Ten spin-polarized electrons on Haldane's sphere at 2l = 17 with gate-screened repulsion

N = 10 spin-polarized electrons share the 18 orbitals of one Landau level on a sphere, a finite shell with l = 17/2. That is the value 2l = 2 N − 3 of the Moore–Read ν = 1/2 state. With n_m the number of pairs of angular momentum 2l − m (m odd), and Haldane's pseudopotentials V_m as coefficients,
H = 0.3771 n₁ + 0.2109 n₃ + 0.1559 n₅ + 0.128 n₇ + 0.1115 n₉ + 0.1012 n₁₁ + 0.0947 n₁₃ + 0.0909 n₁₅ + 0.0894 n₁₇.
These are the rounded values for 1/r − 1/√(r² + 100) (in units of e²/εℓ) in the n = 0 Landau level, with r the chord in magnetic lengths ℓ and radius √(17/2). There is no neutralizing background. Bound the ground-state energy E.

Bounds are rounded outwards (lower ones down, upper ones up), and the certificate's constant down. Gaps come from the printed numbers.

The 9 numbers n_m ≥ 0 sum to 45. Spread evenly over the pair states they give 8.751, the mean energy of all 43,758 states. The occupations 110000111111000011 of the L_z orbitals give E ≤ 8.241. An unrestricted determinant (0.1 s) gives E ≤ 8.161. The best vector in 1,514 occupation states (0.1 s) gives E ≤ 7.992. Gaps to the best upper bound are given as shares of the 0.759 gained below that mean.

Minimizing ⟨H⟩ over mean n_m, under conditions that every state obeys, bounds E from below. The rank-k density multipole has the square G_k = 10 + 2 Σ R_k(m) n_m ≥ 0, where the 6j symbol in R_k(m) = 18(−1)^m{17/2 17/2 17−m; 17/2 17/2 k} makes it a polynomial in x = (17 − m)(18 − m)/161.5 − 1: R₁ = x, R₂ = (969 x² + 6 x − 323)/640. The eight holes form h_m = n_m − (1/9) w_m ≥ 0 pairs in a channel of w_m states, so n₁ ≥ 11/3, n₃ ≥ 29/9, n₅ ≥ 25/9 and so on.
With G₁ alone, the minimum 6.675 has n₅ = 755/23 and n₇ = 280/23, where R₁ ≈ −0.034, −0.319 and G₁ = 0. Dually, with rounded multipliers, every V_m ≥ 0.1592 + 0.0980 R₁, and Σ R_k n_m ≥ −5, so E ≥ 45·0.1592 − 5·0.0980 ≥ 6.674.
With G₁ and G₂ alone, the minimum 7.371 has n₃ ≈ 18.61, n₅ ≈ 16.36 and n₁₇ ≈ 10.03, where R₂ ≈ −0.365, −0.503, 1.000 and G₁ = G₂ = 0. Dually, again with rounded multipliers, every V_m ≥ 0.1852 + 0.1445 R₁ + 0.0486 R₂, so E ≥ 45·0.1852 − 5·0.1931 ≥ 7.368.
With G₁, …, G₃ alone, the minimum 7.661 has n₁ ≈ 1.61, n₃ ≈ 23.49, n₉ ≈ 8.49 and n₁₁ ≈ 11.42, where R₃ ≈ −0.211, −0.402, 0.416, 0.110 and G₁ = G₂ = G₃ = 0.
With G₁, …, G₄ alone, the minimum 7.695 has n₁ ≈ 2.06, n₃ ≈ 22.33, n₉ = 646/45, n₁₁ ≈ 4.24 and n₁₇ = 85/42, where R₄ ≈ −0.440, 0.031, −0.361, −0.385, 1.000 and G₁ = G₂ = G₃ = G₄ = 0.
Each row gives the bound, and the multipole that its minimum violates most, both from unrounded n_m.
conditions | E ≥ | gap | worst multipole | time
G_k, k ≤ 1 | 6.675 | 174% | G₂ = −32 | <1 ms
G_k, k ≤ 2 | 7.371 | 82% | G₁₁ = −26 | <1 ms
G_k, k ≤ 3 | 7.661 | 44% | G₉ = −9.1 | <1 ms
G_k, k ≤ 4 | 7.695 | 39% | G₇ = −7.3 | 1 ms
G_k, k ≤ 5 | 7.695 | 39% | G₇ = −7.3 | 1 ms
G_k, k ≤ 6 | 7.695 | 39% | G₇ = −7.3 | 1 ms
G_k, k ≤ 8 | 7.701 | 38% | G₉ = −8.7 | 2 ms
G_k, k ≤ 10 | 7.752 | 32% | G₁₁ = −3.1 | 2 ms
G_k, k ≤ 12 | 7.760 | 31% | all ≥ 0 | 3 ms
all G_k, holes | 7.793 | 26% | all ≥ 0 | 6 ms
Onsager's choice, subtracting the potential's own multipole expansion, gives 6.515 (gap 195%).

A rounded certificate for the full linear program subtracts
0.0801 G₁ + 0.035 G₂ + 0.0089 G₃ + 0.0004 G₉ + 0.0608 h₁ + 0.0012 h₇ + 0.0008 h₁₅ + 0.0022 h₁₇
from H, leaving the constant −1.01758 and pair energies ≥ 0.19573. So E ≥ 45·0.19573 − 1.01758 ≥ 7.790. The best trial state's excess of 0.202 over that sits, by unrounded values, in h₁ (54%), G₂ (19%), G₃ (13%) and G₁ (10%), with the other 4% in smaller terms. The unrounded certificate, which isn't printed, proves the stronger 7.793.

For cubic O, O†O + OO† has no three-body part, so it constrains the n_m too. Its positivity for O = a†a†a† (T1: 21 blocks up to 3×3, 40 ms) gives 7.844 (gap 19%). Adding O = a†a†a (T2: 25 blocks up to 9×9, 0.1 s) gives 7.923 (gap 9.1%). In all, 7.923 ≤ E ≤ 7.992, with the lower bound from the run with T2, whose own certificate isn't printed.

The mean n_m at each optimum, and the structure factor from all the unrounded n_m (uncertified):
m | x | spread evenly | linear program | + T1, T2 | best trial
1 | 0.68 | 9.71 | 3.67 | 4.96 | 5.45
3 | 0.30 | 8.53 | 15.55 | 13.09 | 12.45
5 | −0.03 | 7.35 | 8.13 | 7.75 | 7.52
7 | −0.32 | 6.18 | 2.33 | 4.72 | 5.25
9 | −0.55 | 5.00 | 4.26 | 4.99 | 5.18
11 | −0.74 | 3.82 | 7.06 | 4.85 | 4.59
13 | −0.88 | 2.65 | 3.34 | 3.18 | 2.98
15 | −0.96 | 1.47 | 0.56 | 1.28 | 1.35
17 | −1.00 | 0.29 | 0.11 | 0.19 | 0.23
G_k/10 for k = 1, …, 12, linear program: 0, 0, 0, 0.71, 2.23, 0.80, 0.53, 0.48, 0, 0.10, 0.14, 0.33.
+ T1, T2: 0.00, 0.08, 0.23, 0.81, 1.49, 0.87, 0.59, 0.37, 0.24, 0.21, 0.28, 0.42.
Best trial: 0.02, 0.11, 0.30, 0.77, 1.31, 0.88, 0.57, 0.37, 0.26, 0.26, 0.33, 0.44.

Adding ⟨H⟩ ≤ 7.992 and extremizing each quantity proves that every ground state has 4.87 ≤ ⟨n₁⟩ ≤ 5.91, 10.37 ≤ ⟨n₃⟩ ≤ 13.88, 5.22 ≤ ⟨G₅⟩ ≤ 17.34 and G₁ ≤ 0.683. As L(L + 1) = 80.75 G₁, its angular momentum is L ≤ 6, out of a possible 40.